Three electrons in a lattice of three wells, in one dimension

Three electrons (ħ = m = 1) move in the continuum between hard walls at x = ±3, in the potential v(x) = −cos(πx). They have the softened Coulomb repulsion w(r) = 1/√(r² + 0.25). E is the lowest doublet, and E′ the lowest quartet.

Bounds, including those on w, one-electron levels and Onsager's cost, are rounded outwards (lower ones down, upper ones up). Gaps and the percentage recovered come from the printed numbers.

The lowest one-electron levels are:
orbital | free wavenumber | energy to first order in v | certified at least
1 | (1/6)π | 0.137 + 0 | 0.025
2 | (1/3)π | 0.548 + 0 | 0.379
3 | (1/2)π | 1.234 − 0.500 | 0.709
4 | (2/3)π | 2.193 + 0 | 2.310
5 | (5/6)π | 3.427 + 0 | 3.480
Dropping w gives E ≥ 2 × 0.025 + 0.379 = 0.429, and w ≥ w(6) ≥ 0.166 for each of three pairs raises that to 0.927.

Onsager: w is positive definite, so the three electrons with countercharges 0.9, 0.8 and 0.9 at −1.75, 0 and 1.75 have energy ≥ 0, self-terms included. In place of their repulsion, v gains 0.9w(|x + 1.75|) + 0.8w(|x|) + 0.9w(|x − 1.75|), at a cost of ½(3 + 0.9² + 0.8² + 0.9²)w(0) + 1.44w(1.75) + 0.81w(3.5) ≤ 6.281. The new levels give E ≥ 2 × 2.277 + 2.520 − 6.281 = 0.793, recovering 20% of w's effect (about 1.84).

A preliminary trial state gives E ≤ 2.28. Bazley's inequality w ≥ P[P(w + c)⁻¹P]⁻¹P − c holds for any projection P and shift c > 0. If P keeps the orbital products with energy under the cutoff 2.28 + 3c, all others stay at or above 2.28, and a finite matrix gives the bound. Projected singly, the pairs in the orbitals (1,1,2), even or odd under exchange, would trade means for harmonic means:
pair | number | ⟨w⟩ | 1/⟨1/(w + 0.1)⟩ − 0.1
(1,1) even | 1 | 0.993 | 0.739
(1,2) odd | 1.5 | 0.715 − 0.250 ≈ 0.465 | 0.405
(1,2) even | 0.5 | 0.715 + 0.250 ≈ 0.965 | 0.748
First order is about 0.429 + 0.993 + 1.5 × 0.465 + 0.5 × 0.965 ≈ 2.602. The cutoff 2.58 keeps nine doublets and gives 2.220. The best trial state's main configurations in the first eight orbitals have these uncertified weights.
orbitals | energy | in that matrix's lowest state | in the best trial state
(1,1,2) | 2 × 0.025 + 0.379 = 0.429 | 0.7587 | 0.7469
(1,2,3) | 0.025 + 0.379 + 0.709 = 1.113 | 0.1845 | 0.1949
(2,3,3) | 0.379 + 2 × 0.709 = 1.797 | 0.0506 | 0.0458
(1,1,4) | 2 × 0.025 + 2.310 = 2.360 | 0.0062 | 0.0067
(1,3,4) | 0.025 + 0.709 + 2.310 = 3.044 | left out | 0.0019
(1,2,5) | 0.025 + 0.379 + 3.480 = 3.884 | left out | 0.0013
(3,3,4) | 2 × 0.709 + 2.310 = 3.728 | left out | 0.0009
all others | – | under 0.0005 | 0.0016

Rayleigh–Ritz gives upper bounds, and gaps are relative to w's effect, 1.84.
c | cutoff | states | lower | upper | gap | time
0.1 | 2.58 | 9 | 2.220 | 2.293 | 4.0% | 50 ms
0.7 | 4.38 | 23 | 2.260 | 2.280 | 1.1% | 70 ms
2 | 8.28 | 63 | 2.2700 | 2.2724 | 0.13% | 90 ms
5 | 17.28 | 202 | 2.27154 | 2.27177 | 0.013% | 0.15 s
10 | 32.28 | 546 | 2.271687 | 2.271708 | 0.0011% | 0.32 s
So 2.271687 ≤ E ≤ 2.271708. The trial state has ⟨Σw⟩ ≈ 1.61 and largest natural occupations 1.754, 0.999, 0.244, 0.002.

The same method encloses the other state.
state | bound without w | main orbitals and weight | lower | upper | minus E
lowest quartet | 1.113 | (1,2,3), 99% | 2.5368980 | 2.5369002 | [0.2651900, 0.2652132]

Other repulsions give:
w | E | E′ − E
0.1/√(r² + 0.25) | [0.64402, 0.64403] | [0.61574, 0.61576]
0.25/√(r² + 0.25) | [0.94861, 0.94862] | [0.52745, 0.52747]
0.5/√(r² + 0.25) | [1.42093, 1.42095] | [0.41235, 0.41238]
1.5/√(r² + 0.25) | [3.04779, 3.04782] | [0.18028, 0.18033]